A sum of squares for two coupled anharmonic coordinates

(a) A particle in two dimensions has H = −∇² + V with V = 2x⁴ + y⁴ + x² − xy − 2y² (ħ²/2m = 1). E₀ is its lowest energy. Enclose E₀ between a sum of squares and a Gaussian.
(b) As in (a), with V = 2x⁴ + y⁴ + 2x² − xy − 2y².
(c) As in (a), with V = 2x⁴ + y⁴ + 4x² − xy − 2y².

Bounds are rounded outwards (lower ones down, upper ones up). Gaps and percentages come from the rounded numbers as printed.

(a) For any real vector field W, H = ΣAᵢ†Aᵢ + U with Aᵢ = ∂ᵢ + Wᵢ and U = V + div W − |W|². So E₀ ≥ min U.

W = (x/2, y/2) has div W = 1 and |W|² = x²/4 + y²/4, so
  U = 2x⁴ + y⁴ + 3x²/4 − xy − 9y²/4 + 1
    = 2(x² − y²/4 + 3/16)² + (7/8)(y² − 33/28)² + (xy − 1/2)² − 15/28
and E₀ ≥ −15/28 > −0.54.

W = (3x/2, y/2) has div W = 2 and |W|² = 9x²/4 + y²/4, so
  U = 2x⁴ + y⁴ − 5x²/4 − xy − 9y²/4 + 2
    = 2(x² − y²/4 − 5/16)² + (7/8)(y² − 41/28)² + (xy − 1/2)² − 9/28
and E₀ ≥ −9/28 > −0.33.

W = (3x/2 − y/4, y/2 − x/4) has div W = 2 and |W|² = 37x²/16 − xy + 5y²/16, so
  U = 2x⁴ + y⁴ − 21x²/16 − 37y²/16 + 2
    = 2(x² − 21/64)² + (y² − 37/32)² + 917/2048
and E₀ ≥ 917/2048 > 0.44.

Upper bound. Let ψ² be Gaussian with covariance C = [[α, κ], [κ, β]] and mean 0, so that its kinetic energy is tr C⁻¹/4. Here ⟨V⟩ = 6α² + 3β² + α − κ − 2β. With α = 1/4, β = 1/2 and κ = 0, E₀ ≤ (1 + 1/2) + (3/8 + 3/4 + 1/4 − 1) = 15/8 < 1.88.

So 0.44 ≤ E₀ ≤ 1.88, a gap of 49% of the zero-point energy (2.92). Numerically (uncertified) E₀ ≈ 1.717. On the same scale the lower bounds −0.54, −0.33 and 0.44 miss it by 77%, 70% and 44%, and the upper by 5.6%.

(b) W = (x, y) has div W = 2 and |W|² = x² + y², so
  U = 2x⁴ + y⁴ + x² − xy − 3y² + 2
    = 2(x² − y²/4 + 1/4)² + (7/8)(y² − 11/7)² + (xy − 1/2)² − 15/28
and E₀ ≥ −15/28 > −0.54.

W = (3x/2, y/2) has div W = 2 and |W|² = 9x²/4 + y²/4, so
  U = 2x⁴ + y⁴ − x²/4 − xy − 9y²/4 + 2
    = 2(x² − y²/4 − 1/16)² + (7/8)(y² − 37/28)² + (xy − 1/2)² + 3/14
and E₀ ≥ 3/14 > 0.21.

W = (7x/4 − y/4, y/4 − x/4) has div W = 2 and |W|² = 25x²/8 − xy + y²/8, so
  U = 2x⁴ + y⁴ − 9x²/8 − 17y²/8 + 2
    = 2(x² − 9/32)² + (y² − 17/16)² + 365/512
and E₀ ≥ 365/512 > 0.71.

Upper bound. Here ⟨V⟩ = 6α² + 3β² + 2α − κ − 2β. With α = 1/4, β = 1/2 and κ = 0, E₀ ≤ (1 + 1/2) + (3/8 + 3/4 + 1/2 − 1) = 17/8 < 2.13.

So 0.71 ≤ E₀ ≤ 2.13, a gap of 46% of the zero-point energy (3.09). Numerically (uncertified) E₀ ≈ 1.966. On the same scale the lower bounds −0.54, 0.21 and 0.71 miss it by 81%, 57% and 41%, and the upper by 5.3%.

(c) W = (x, y) has div W = 2 and |W|² = x² + y², so
  U = 2x⁴ + y⁴ + 3x² − xy − 3y² + 2
    = 2(x² − y²/4 + 1/4)² + (7/8)(y² − 11/7)² + (xy − 1/2)² + 2x² − 15/28
and E₀ ≥ −15/28 > −0.54.

W = (2x, y/2) has div W = 5/2 and |W|² = 4x² + y²/4, so
  U = 2x⁴ + y⁴ − xy − 9y²/4 + 5/2
    = 2(x² − y²/4)² + (7/8)(y² − 9/7)² + (xy − 1/2)² + 45/56
and E₀ ≥ 45/56 > 0.80.

W = (7x/3 − y/6, 2y/3 − x/6) has div W = 3 and |W|² = 197x²/36 − xy + 17y²/36, so
  U = 2x⁴ + y⁴ − 53x²/36 − 89y²/36 + 3
    = 2(x² − 53/144)² + (y² − 89/72)² + 4151/3456
and E₀ ≥ 4151/3456 > 1.20.

Upper bound. Here ⟨V⟩ = 6α² + 3β² + 4α − κ − 2β. With α = 1/5, β = 3/5 and κ = 0, E₀ ≤ (5/4 + 5/12) + (6/25 + 27/25 + 4/5 − 6/5) = 194/75 < 2.59.

So 1.20 ≤ E₀ ≤ 2.59, a gap of 40% of the zero-point energy (3.47). Numerically (uncertified) E₀ ≈ 2.403. On the same scale the lower bounds −0.54, 0.80 and 1.20 miss it by 85%, 46% and 35%, and the upper by 5.4%.